A one-dimensional cluster ABC with contact forces

The real line holds one particle A of mass 1, one particle B of mass 3 and a fixed centre C. H = Σpᵢ²/2mᵢ + Σgᵢⱼδ(xᵢ − xⱼ) over three pairs (ħ = 1), where g(AB) = −1, g(AC) = −4 and g(BC) = −1. Is ABC stable, and where is the bottom E of its spectrum?

Decimal bounds, including those on the margin of stability, are rounded outwards (lower ones down, upper ones up). Percentages come from the printed bounds.

A pair of reduced mass μ has the cusp exp(−κ|x|), with κ = −μg: κ(AB) = 1 × 3/4 = 3/4, κ(AC) = 4 × 1 = 4 and κ(BC) = 1 × 3 = 3. So AB is bound at −½ × 3/4 × 1 = −3/8, AC is bound at −½ × 4 × 4 = −8 and BC is bound at −½ × 3 × 1 = −3/2.

Share each particle's kinetic energy equally among its attractive pairs (two for A, two for B), which then have reduced masses μ(AB) = 3/2, μ(AC) = 2 and μ(BC) = 6. That gives E ≥ −Σμg²/2 = −79/4 = −19.7500.

Barta: E is at least the least Hψ/ψ of any positive ψ. The product ψ of the three cusps cancels every δ, and decays in each gap at the rate a = Σκ of the pairs spanning it. With vᵢ = −∂ᵢ ln ψ/mᵢ, the three orderings up to reflection have
ordering | a | v | Hψ/ψ = −Σ½mv² | probability
ABC | 19/4, 7 | −19/4, −3/4, 0 | −361/32 − 27/32 = −97/8 | 15/62
ACB | 19/4, 15/4 | −19/4, 0, 5/4 | −361/32 − 75/32 = −109/8 | 14/31
BAC | 15/4, 7 | −5/4, −13/4, 0 | −75/32 − 169/32 = −61/8 | 19/62
The least value, in ACB, proves E ≥ −109/8 = −13.6250. The probabilities go as 1/Πa, and averaging gives E ≤ −2833/248 ≤ −11.4233.

The v need not be a gradient. Squaring ∂ᵢ + mᵢvᵢ proves E ≥ −max Σ½mv² whenever the separation speeds of two neighbours, before and after their exchange, add up to at least −2g: 2 for AB, 8 for AC and 2 for BC. The centre C keeps v = 0. The optimum rounds to this, with v reversed and negated in mirror images.
ordering | v | Σ½mv²
ABC | −4.65, −0.74, 0 | 11.63265
ACB | −4.3, 0, 1.26 | 11.6264
BAC | −1.79, −3.7, 0 | 11.65115
In ACB, for instance, AC has 4.3 + 3.7 = 8 with CAB and CB has 1.26 + 0.74 = 2 with ABC. Hence E ≥ −11.65115.

For an upper bound, let the rate in a gap depend freely on the two groups that it separates: a = 4.5 for A–BC, 4.1 for B–AC and 7.6 for C–AB.
ordering | probability | v | Σ½mv² | contacts Σga
ABC | 0.2531 | −4.5, −31/30, 0 | 11.73 | −4.5 − 7.6 = −12.1
ACB | 0.4691 | −4.5, 0, 41/30 | 12.93 | −18 − 4.1 = −22.1
BAC | 0.2778 | −41/30, −3.5, 0 | 8.927 | −4.1 − 30.4 = −34.5
The unrounded entries give E ≤ −11.5017, and sums of 3, 8 and 24 such functions give −11.5218, −11.5386 and −11.5414 (0.58 s).

Against E ≤ −11.5414, relative gaps are 71% for shared kinetic energy, 18% for Barta and 0.80% for the unrounded v, whose bound is −11.6339 (8 ms). Uncertified, the optimum's multipliers (and the trial state) give probability 0.494 (0.479) to ACB, 0.235 (0.266) to BAC and 0.271 (0.255) to ABC, while ⟨δ⟩ is 2.52 (2.36) for AB, 4.25 (4.23) for AC and 3.73 (3.81) for BC.

Thresholds are −8 for B + AC, −3/2 for A + BC and −3/8 for C + AB. So ABC is stable, by at least 3.5414 and at most 3.6339, against B + AC.